Rotational levels of ¹¹⁵In³²S up to J = 80

For the ²Σ⁺ state of ¹¹⁵In³²S, with electron spin ignored, let ρ = r/(2.307 Å) > 0 be the scaled bond length and z = 1 − 1/ρ. At rotational quantum number J, in cm⁻¹,

H_J = 0.1266(−d²/dρ² + J(J + 1)/ρ²) + V, V = 242400z² − 451000z³ − 43000z⁴ + 169000z⁵ + 12000000z⁶.

The constant B = 0.1266 belongs to the reduced mass 25.012 u. V was fitted to B3LYP/def2-TZVPP energies from 2.09 to 2.66 Å (rms error 1 cm⁻¹ about its unrounded minimum) and made to keep a single well outside that range; the rounded numbers define H_J.

Bound the lowest eigenvalue E(J) for J ≤ 80, and the rotational constant B₀ = 0.1266⟨1/ρ²⟩ of the J = 0 state. All claims are about this model, not about experiment.

Bounds, including the coefficients of linear ones, the range of B₀'s percentage change and any figure marked "at least", are rounded outwards (lower ones down, upper ones up). Gaps and percentages come from the printed numbers.

By Sturm's theorem V ≥ 171260(z − 0.00035)² − 0.08 for all z < 1. The right side is Kratzer's potential, 171260/ρ² − 342400.1/ρ + 171140.1. Its 1/ρ² term joins the centrifugal one, leaving a Coulomb problem at any J. With g = 171260/0.1266 = 1352764.61 and n = ½ + √(g + (J + ½)²),

E(J) ≥ 171260·0.99965²·(1 − g/n²) − 0.08.

At J = 0, n = 1163.584203 and E ≥ 147.0; at J = 80, n = 1166.366572 and E ≥ 961.8. The curve 171000(z − 0.0006)² − 1, also under V and with its own g = 1350710.90, gives a lower bound β on the next level when n is raised by 1.

Trial functions ρ^p exp(−bρ) have rational moments. For J = 0 take p = 1382.4 and b = 1380, so that (2764.8 − k)⟨zᵏ⁺¹⟩ = (4.8 − 2k)⟨zᵏ⟩ + k⟨zᵏ⁻¹⟩ and ⟨z⟩ = 0.00174, ⟨z²⟩ = 0.00036358, ⟨z³⟩ = 1.36×10⁻⁶, ⟨z⁴⟩ = 3.94×10⁻⁷, ⟨z⁵⟩ = 1.52×10⁻⁹ and ⟨z⁶⟩ = 7.12×10⁻¹⁰. The kinetic energy is 0.1266·1380²/2763.8 = 87.234 and ⟨V⟩ = 88.132 − 0.614 − 0.017 + 0.0003 + 0.009. The sum ε, rounded up below, is an upper bound, and with the variance σ² Temple's lower bound is ε − σ²/(β − ε).

J | Kratzer's bound | p | b | ε | σ² | β | Temple's bound
0 | 147.0 | 1382.4 | 1380 | 174.75 | 57.5 | 439 | 174.52
20 | 200.0 | 1380.7 | 1378 | 227.74 | 57.7 | 491.9 | 227.51
40 | 353.9 | 1378.6 | 1375 | 381.55 | 57.8 | 645.3 | 381.32
60 | 608.1 | 1375 | 1370 | 635.77 | 58.0 | 898.8 | 635.54
80 | 961.8 | 1370.1 | 1363 | 989.77 | 58.0 | 1251.3 | 989.54

At J = 80 the gap between the bounds, relative to the rotational energy 815.0, is 3.4% with Kratzer's curve (200 ms) and 0.028% with Temple's (70 ms, given β). Mixing in the powers ρ^(p−2) to ρ^(p+2) gives [989.71077, 989.71099], or 2.7×10⁻⁵% (5 ms, given β, p and b), and with ρ^(p−4) to ρ^(p+4) the gap is 1.2×10⁻⁷% (7 ms). Those nine functions give 174.688101 ≤ E(0) ≤ 174.688102, 227.683195 ≤ E(20) ≤ 227.683196, 381.488350 ≤ E(40) ≤ 381.488351, 635.713631 ≤ E(60) ≤ 635.713632 and 989.710959 ≤ E(80) ≤ 989.710960.

H_J is linear in λ = J(J + 1), so E is a minimum of linear functions and concave in λ. It lies above the chord from λ = 0 to 6480, and below the line given by the J = 0 trial function, whose ⟨1/ρ²⟩ is 2760²/(2764.8·2763.8). For all 81 values of J at once,

174.688 + 0.125775λ ≤ E(J) ≤ 174.75 + 0.126207λ.

At J = 40 (λ = 1640) this reads 380.959 ≤ E ≤ 381.72948. The chord loses 0.53 there, against 28 for Kratzer's curve.

B₀ is the slope at λ = 0, so it lies between the slopes of the chords on either side. The operator is just as well defined for the unphysical λ = ±¼. Thirteen functions give E ≥ 174.6565495861 at λ = −¼, E ≤ 174.6881012626 at 0 and E ≥ 174.7196529305 at ¼, so 0.126206671 ≤ B₀ ≤ 0.126206706. Zero-point motion thus changes the rotational constant of ¹¹⁵In³²S by −0.3107% to −0.3106%. Dunham's first-order estimate, with ω = 2√(0.1266·242400) and a₁ = −451000/242400 − 2, is B + 3B²(1 + a₁)/ω = 0.126207421, too high by at least 7.1×10⁻⁷.

Concavity also makes the rigid rotor E(0) + B₀λ an upper bound. Its certified excess, beside the usual centrifugal estimate (0.1266²/242400)λ², is:

J | excess | estimate
20 | [0.011706, 0.011724] | 0.0116636
40 | [0.178690, 0.178750] | 0.177837
60 | [0.89088, 0.89102] | 0.88572
80 | [2.79636, 2.79660] | 2.7764

At J = 80 the estimate is too low by at least 0.019.

Gaps and ratios use the printed bounds unless stated. Intermediate decimals and uncertified values are each rounded from full precision.